Temple and Schur bounds for Ni₃Cr₂ as a 5-site fragment of the square lattice

Sites 1, 3, 5 are Ni²⁺ (s = 1); sites 2, 4 are Cr³⁺ (s = 3/2). H = Σ J Sᵢ·Sⱼ over 5 bonds (model values, cm⁻¹):
J = 16 on 1–4, 4–5
J = 14 on 1–2
J = 12 on 2–3, 2–5
Bound E(S), the lowest energy of total spin S, and find the ground state's spin.

Bounds are rounded outwards (lower ones down, upper ones up), and the terms of Schur's sum are rounded up. Errors and differences come from the printed numbers.

With S(…) summing spins, H is H₀ = 14 S(1,5)·S(2,4) plus V = 2 S₁·S₄ + 12 S₂·S₃ − 2 S₂·S₅ + 2 S₄·S₅. If S(1,5), S(2,4) and S(1,2,4,5) have spins a, b and c, H₀ has Kambe's levels ε = −7 a(a+1) − 7 b(b+1) + 7 c(c+1). Piece by piece,
  2 S₄·S(1,5) ≥ −2×(3/2)×(2 + 1) = −9
  12 S₂·S₃ ≥ −12×1×(3/2 + 1) = −30
  −2 S₂·S₅ ≥ −2×(3/2)×1 = −3
So V ≥ −9 − 30 − 3 = −42.

By Weyl, a sector's nth level is at least its nth ε − 42; ρ is this bound for n = 2. Its first Kambe state has ⟨H⟩ = η ≥ E, where each bond of V adds J × projection factors × the dot product of the groups it joins. V's squared elements w to other states follow from 6j symbols, and only nonzero ones are listed. Temple gives E ≥ η − Σw/(ρ − η) if η < ρ. The Schur complement gives E ≥ L if L < ρ and Σ w/(ε − 42 − L) ≤ η − L.

S = 0, 7 multiplets: (a, b, c) = (2, 3, 1) at ε = −112, (2, 2, 1) at −70, (1, 2, 1) at −42, (2, 1, 1) at −42, …
  η = −112 + 2×(1/2)×(1/2)×(−8) + 12×(−2) − 2×(1/2)×(1/2)×(−8) + 2×(1/2)×(1/2)×(−8) = −140, and ρ = −112.
  To (2, 2, 1) at −70: w = (2 + 2×12 + 2 + 2)²×7/40 = 157.5
  To (1, 2, 1) at −42: w = (2 − 2 − 2)²×21/40 = 2.1
  Temple: E ≥ −140 − 159.6/28 ≥ −145.70.
  Schur: L = −144.84 works, as 157.5/32.84 + 2.1/60.84 ≤ 4.796 + 0.035 = 4.831 ≤ 4.84.

S = 1, 18 multiplets: (a, b, c) = (2, 3, 1) at ε = −112, (2, 2, 0) at −84, (2, 3, 2) at −84, (2, 2, 1) at −70, …
  η = −112 + 2×(1/2)×(1/2)×(−8) + 12×(−1) − 2×(1/2)×(1/2)×(−8) + 2×(1/2)×(1/2)×(−8) = −128, and ρ = −126.
  To (2, 2, 0) at −84: w = 12²×7/10 = 100.8
  To (2, 3, 2) at −84: w = 12²×1/2 = 72
  To (2, 2, 1) at −70: w = (2 + 12 + 2 + 2)²×7/40 = 56.7
  To (1, 2, 1) at −42: w = (2 − 2 − 2)²×21/40 = 2.1
  To (2, 2, 2) at −42: w = 12²×1/40 = 3.6
  Temple: E ≥ −128 − 235.2/2 ≥ −245.60, worse than Weyl's −154.
  Schur: L = −141.32 works, as 100.8/15.32 + 72/15.32 + 56.7/29.32 + 2.1/57.32 + 3.6/57.32 ≤ 6.58 + 4.7 + 1.934 + 0.037 + 0.063 = 13.314 ≤ 13.32.

S = 2, 21 multiplets: (a, b, c) = (2, 3, 1) at ε = −112, (2, 3, 2) at −84, (2, 2, 1) at −70, (1, 3, 2) at −56, …
  η = −112 + 2×(1/2)×(1/2)×(−8) + 12 − 2×(1/2)×(1/2)×(−8) + 2×(1/2)×(1/2)×(−8) = −104, and ρ = −126.
  To (2, 3, 2) at −84: w = 12²×9/10 = 129.6
  To (2, 2, 1) at −70: w = (2 − 12 + 2 + 2)²×7/40 = 6.3
  To (1, 2, 1) at −42: w = (2 − 2 − 2)²×21/40 = 2.1
  To (2, 2, 2) at −42: w = 12²×9/200 = 6.48
  Temple fails, as η ≥ ρ.
  Schur: L = −130.92 works, as 129.6/4.92 + 6.3/18.92 + 2.1/46.92 + 6.48/46.92 ≤ 26.342 + 0.333 + 0.045 + 0.139 = 26.859 ≤ 26.92.

Diagonalization certifies −142.6487 ≤ E(0) ≤ −142.6486. Errors from that upper end, relative to η − E ≈ −140 + 142.6486 = 2.6486, with Schur and Ritz keeping the lowest Kambe states exactly:
  Weyl: ≥ −154 (429%)
  Temple: ≥ −145.70 (115%)
  1 state: ≥ −144.84 (83%), ≤ −140 (100%)
  2 states: ≥ −142.80 (5.7%), ≤ −142.46 (7.1%)
  4 states: ≥ −142.6501 (0.057%), ≤ −142.6445 (0.15%)
  5 states: ≥ −142.6489 (0.011%), ≤ −142.6483 (0.011%)
Second-order perturbation theory, −140 − 157.5/42 − 2.1/70 ≈ −143.78, is too low by 43% of η − E.

For other spins Weyl gives E(3) ≥ −126 from (2, 3, 2), E(4) ≥ −84 from (2, 3, 3), E(5) ≥ −28 from (2, 3, 4), and no less for the rest. So S = 0 is lowest, by between −141.32 + 142.6486 = 1.3286 and −128 + 142.6487 = 14.6487 cm⁻¹.